Proving Temple's hypothesis for ¹A₁, ³B₂ and ³A₁ in BH₂⁵⁺ (isosceles triangle with apex angle 120°, R = 0.6 bohr)

Two electrons move in the continuum around fixed nuclei: H(1) and H(2) are each a distance R from B, at an angle of 120°, where R = 0.6. In atomic units Ĥ = h₁ + h₂ + 1/r₁₂, with h = −∇²/2 − 1/r_H(1) − 5/r_B − 1/r_H(2). Energies omit the nuclear repulsion, 2·5/0.6 + 1/1.039 ≈ 17.629. The point group is C2v, with H(1) at (0, 0.52, −0.21), B at (0, 0, 0.09) and H(2) at (0, −0.52, −0.21). In each of the sectors ¹A₁ (totally symmetric), ³B₂ (transforming like y) and ³A₁, the levels are E₀ ≤ E₁ ≤ …, with each multiplet counted once. How much repulsion must a bound on E₁ keep for Temple's inequality to bound E₀?

Bounds are rounded outwards (lower ones and ρ down, upper ones up). Gaps and widths come from the printed numbers, and the gaps are rounded up.

For a normalized ψ of K symmetrized correlated Gaussians, λ = ⟨Ĥ⟩ is an upper bound and r = (Ĥ − λ)ψ is the residual. If λ < ρ ≤ E₁, then (Ĥ − E₀)(Ĥ − ρ) ≥ 0, which gives Temple's E₀ ≥ λ − ‖r‖²/(ρ − λ). Even with half its kinetic energy, h is certified to stay above −29. So with T the electrons' kinetic energy and any s > 0, Ĥ + c ≥ (T + s)/2 for c = 58 + s/2. Dividing the product by Ĥ + c discounts the residual's short wavelengths, and gives the weighted bound E₀ ≥ λ − μ(ρ + c)/(ρ − λ) for a certified μ ≥ 2⟨r|(T + s)⁻¹|r⟩. Both norms are rounded up far enough to cover the rounding of λ.

The states of h below −1.24 are counted by the eigenvalues above 1 of its Birman–Schwinger kernel. Expanding that in 1950 Sturmians, with a bound on the rest, shows that eigenvalue number 31 is at most 0.901, so there are only 30: 13×a₁ + 7×b₂ + 7×b₁ + 3×a₂. Gaussian orbitals |i⟩ approximate those, and 3×b₁ + 6×a₁ + 3×b₂ + a₂ more, marked °, allow for correlation. Bounds on their residuals prove h ≥ Σ eᵢ|i⟩⟨i| − 1.24(1 − P), where P projects on all 43. These are the main ones used below, with their radius about the centre of charge, their mean inverse distance from each kind of centre (which shows where they sit) and their e:

orbital | √⟨r²⟩ | ⟨1/r_H(1)⟩ | ⟨1/r_B⟩ | e
1a₁ | 0.350 | 1.68 | 5.01 | −15.835
1b₂ | 0.832 | 1.68 | 1.55 | −6.079
2a₁ | 0.878 | 1.47 | 1.62 | −5.786
3a₁ | 1.1 | 0.95 | 1.45 | −4.917
4a₁ | 1.6 | 0.88 | 0.80 | −2.840
2b₂ | 1.6 | 0.82 | 0.80 | −2.787
3b₂ | 2.0 | 0.72 | 0.72 | −2.657
6a₁ | 2.0 | 0.67 | 0.73 | −2.596
7a₁ | 2.3 | 0.52 | 0.69 | −2.350
4b₂ | 3.0 | 0.46 | 0.45 | −1.558
5b₂ | 2.8 | 0.45 | 0.44 | −1.547
13a₁ | 4.0 | 0.33 | 0.40 | −1.371
14a₁° | 2.1 | 1.00 | 1.09 | −0.338
15a₁° | 2.1 | 1.28 | 1.19 | −0.287
9b₂° | 1.4 | 1.74 | 1.51 | 0.008
18a₁° | 0.64 | 1.75 | 3.55 | 5.665

Without repulsion a configuration has its bare energy, the sum of its e. A state with an electron outside P is only known to lie above −15.835 − 1.24 = −17.075, a ceiling on every bound from these orbitals. Bazley's projection restores part of the repulsion: by Cauchy–Schwarz, 1/r₁₂ is at least the operator that is (Q r₁₂ Q)⁻¹ on a set Q of configurations and 0 elsewhere, so that replacement lowers every level. A bound is set either by an eigenvalue of the matrix inside Q or by something left outside. Q starts from the lowest two configurations. Each later step adds the lowest one outside if that holds the bound down, and otherwise the one that gains most at that step. The first few give a certificate: with their bare energies D on a diagonal and a rounded matrix M ≥ Q r₁₂ Q, completing squares in D + M⁻¹ − x leaves as many negative ones as there are eigenvalues below x. That is done with the exact M⁻¹ and shown rounded, without terms under 0.0005, and rounding M and x can leave it a little below the table's row for the same configurations. The conclusions use each table's last row, and not these short certificates. Each table also shows how far below λ the two bounds on E₀ fall with that ρ, rounded up.

¹A₁ has 19·20/2 (a₁⊗a₁) + 10·11/2 (b₂⊗b₂) + 10·11/2 (b₁⊗b₁) + 4·5/2 (a₂⊗a₂) = 310 configurations. With K = 128 (11 s), λ = −28.6768096, ‖r‖² = 3.42, s = 20, c = 68 and μ = 6.17×10⁻⁶.

added to Q | its bare energy | ρ set by | ρ | ρ − λ | Temple gap | weighted gap
nothing |  | 1a₁ 2a₁ | −21.621 | 7.0558096 | 0.485 | 0.0000406
(1a₁)² | −15.835 − 15.835 = −31.670 | 1a₁ 2a₁ | −21.621 | 7.0558096 | 0.485 | 0.0000406
1a₁ 2a₁ | −15.835 − 5.786 = −21.621 | 1a₁ 3a₁ | −20.752 | 7.9248096 | 0.432 | 0.0000368
1a₁ 3a₁ | −15.835 − 4.917 = −20.752 | Q's matrix | −20.431 | 8.2458096 | 0.415 | 0.0000356
1a₁ 6a₁ | −15.835 − 2.596 = −18.431 | Q's matrix | −20.398 | 8.2788096 | 0.414 | 0.0000355
1a₁ 18a₁° | −15.835 + 5.665 = −10.170 | Q's matrix | −20.379 | 8.2978096 | 0.413 | 0.0000355
1a₁ 15a₁° | −15.835 − 0.287 = −16.122 | Q's matrix | −20.360 | 8.3168096 | 0.412 | 0.0000354
all 310 |  | Q's matrix | −20.188 | 8.4888096 | 0.403 | 0.0000348

Dropping the repulsion already gives ρ > λ. For the first three, with x = −20.433:

rows of M | rows of M⁻¹, to four decimals | diagonal of D + M⁻¹ − x
0.435  −0.086  −0.109 | 2.4017  0.2177  0.2389 | −8.8353
−0.086  0.861  0.080 | 0.2177  1.1897  −0.0698 | 0.0017
−0.109  0.080  1.023 | 0.2389  −0.0698  1.0084 | 0.6894

The quadratic form is about −8.835(v₁ − 0.025v₂ − 0.027v₃)² + 0.696(v₃ − 0.092v₂)² + 0.0012v₂². Outside Q nothing is below 1a₁ 4a₁ at −18.675, so E₁ ≥ −20.433, against the table's −20.431.

³B₂ has 19·10 (a₁⊗b₂) + 10·4 (b₁⊗a₂) = 230 configurations. With K = 256 (37 s), λ = −20.6052452, ‖r‖² = 2.20, s = 20, c = 68 and μ = 4.98×10⁻⁶.

added to Q | its bare energy | ρ set by | ρ | ρ − λ | Temple gap | weighted gap
nothing |  | 1a₁ 2b₂ | −18.622 | 1.9832452 | 1.11 | 0.0001240
1a₁ 1b₂ | −15.835 − 6.079 = −21.914 | 1a₁ 2b₂ | −18.622 | 1.9832452 | 1.11 | 0.0001240
1a₁ 2b₂ | −15.835 − 2.787 = −18.622 | 1a₁ 3b₂ | −18.492 | 2.1132452 | 1.05 | 0.0001167
1a₁ 3b₂ | −15.835 − 2.657 = −18.492 | Q's matrix | −17.955 | 2.6502452 | 0.831 | 0.0000941
1a₁ 9b₂° | −15.835 + 0.008 = −15.827 | Q's matrix | −17.941 | 2.6642452 | 0.826 | 0.0000936
1b₂ 7a₁ | −6.079 − 2.350 = −8.429 | Q's matrix | −17.940 | 2.6652452 | 0.826 | 0.0000936
1a₁ 5b₂ | −15.835 − 1.547 = −17.382 | Q's matrix | −17.939 | 2.6662452 | 0.826 | 0.0000936
all 230 |  | Q's matrix | −17.900 | 2.7052452 | 0.814 | 0.0000923

Dropping the repulsion already gives ρ > λ. For the first three, with x = −17.957:

rows of M | rows of M⁻¹, to four decimals | diagonal of D + M⁻¹ − x
0.875  −0.007  −0.222 | 1.1779  0.0066  0.1380 | −2.7791
−0.007  1.496  −0.012 | 0.0066  0.6685  0.0050 | 0.0035
−0.222  −0.012  1.896 | 0.1380  0.0050  0.5436 | 0.0086

The quadratic form is about −2.779(v₁ − 0.002v₂ − 0.050v₃)² + 0.0155(v₃ + 0.345v₂)² + 0.0017v₂². Outside Q nothing is below 1a₁ 4b₂ at −17.393, so E₁ ≥ −17.957, against the table's −17.955.

³A₁ has 19·18/2 (a₁⊗a₁) + 10·9/2 (b₂⊗b₂) + 10·9/2 (b₁⊗b₁) + 4·3/2 (a₂⊗a₂) = 267 configurations. With K = 256 (36 s), λ = −20.392428, ‖r‖² = 2.50, s = 20, c = 68 and μ = 1.41×10⁻⁵.

added to Q | its bare energy | ρ set by | ρ | ρ − λ | Temple gap | weighted gap
nothing |  | 1a₁ 3a₁ | −20.752 | −0.359572 | no bound | no bound
1a₁ 2a₁ | −15.835 − 5.786 = −21.621 | Q's matrix | −20.540 | −0.147572 | no bound | no bound
1a₁ 3a₁ | −15.835 − 4.917 = −20.752 | Q's matrix | −19.796 | 0.596428 | 4.20 | 0.001140
1a₁ 7a₁ | −15.835 − 2.350 = −18.185 | Q's matrix | −19.767 | 0.625428 | 4.00 | 0.001088
1a₁ 15a₁° | −15.835 − 0.287 = −16.122 | Q's matrix | −19.759 | 0.633428 | 3.95 | 0.001074
1a₁ 13a₁ | −15.835 − 1.371 = −17.206 | Q's matrix | −19.746 | 0.646428 | 3.87 | 0.001053
1a₁ 14a₁° | −15.835 − 0.338 = −16.173 | Q's matrix | −19.732 | 0.660428 | 3.79 | 0.001031
all 267 |  | Q's matrix | −19.676 | 0.716428 | 3.49 | 0.000952

In this order it takes two configurations to lift ρ above λ. For the first three, with x = −19.769:

rows of M | rows of M⁻¹, to four decimals | diagonal of D + M⁻¹ − x
0.925  −0.061  0.002 | 1.0853  0.0648  0.0078 | −0.7667
−0.061  1.057  −0.295 | 0.0648  0.9870  0.1334 | 0.0040
0.002  −0.295  2.182 | 0.0078  0.1334  0.4763 | 2.0603

The quadratic form is about 2.060(v₃ + 0.004v₁ + 0.065v₂)² − 0.767(v₁ − 0.084v₂)² + 0.0008v₂². Outside Q nothing is below 1a₁ 4a₁ at −18.675, so E₁ ≥ −19.769, against the table's −19.767.

Below, E₀ is enclosed by λ and the smallest gap. Separate Ritz calculations bound E₁ from above. The width of E₀'s enclosure is given relative to the ionization energy (the ion's ground energy, from a separate trial function, less this level's upper bound: −15.834 + 28.676 = 12.842 for ¹A₁, −15.834 + 20.605 = 4.771 for ³B₂, −15.834 + 20.392 = 4.558 for ³A₁).

sector | leading configurations of E₀ → E₁ (uncertified) | E₀ | width | E₁ | E₁ − E₀
¹A₁ | (1a₁)² (99%) → 1a₁ 2a₁ (96%) | [−28.6768444, −28.6768096] | 0.00027% | [−20.188, −20.121] | [8.488, 8.556]
³B₂ | 1a₁ 1b₂ (99%) → 1a₁ 2b₂ (87%) | [−20.6053375, −20.6052452] | 0.0019% | [−17.9, −17.878] | [2.705, 2.728]
³A₁ | 1a₁ 2a₁ (97%) → 1a₁ 3a₁ (97%) | [−20.393380, −20.392428] | 0.021% | [−19.676, −19.664] | [0.716, 0.730]

The second Ritz value of ψ's Gaussians, −19.953 in ¹A₁ and −17.839 in ³B₂, is above E₁ and would be a false ρ. The lowest triplet is ³B₂, as the same methods give ³A₁ ≥ −20.393380, ³B₁ ≥ −19.898 and ³A₂ ≥ −17.849.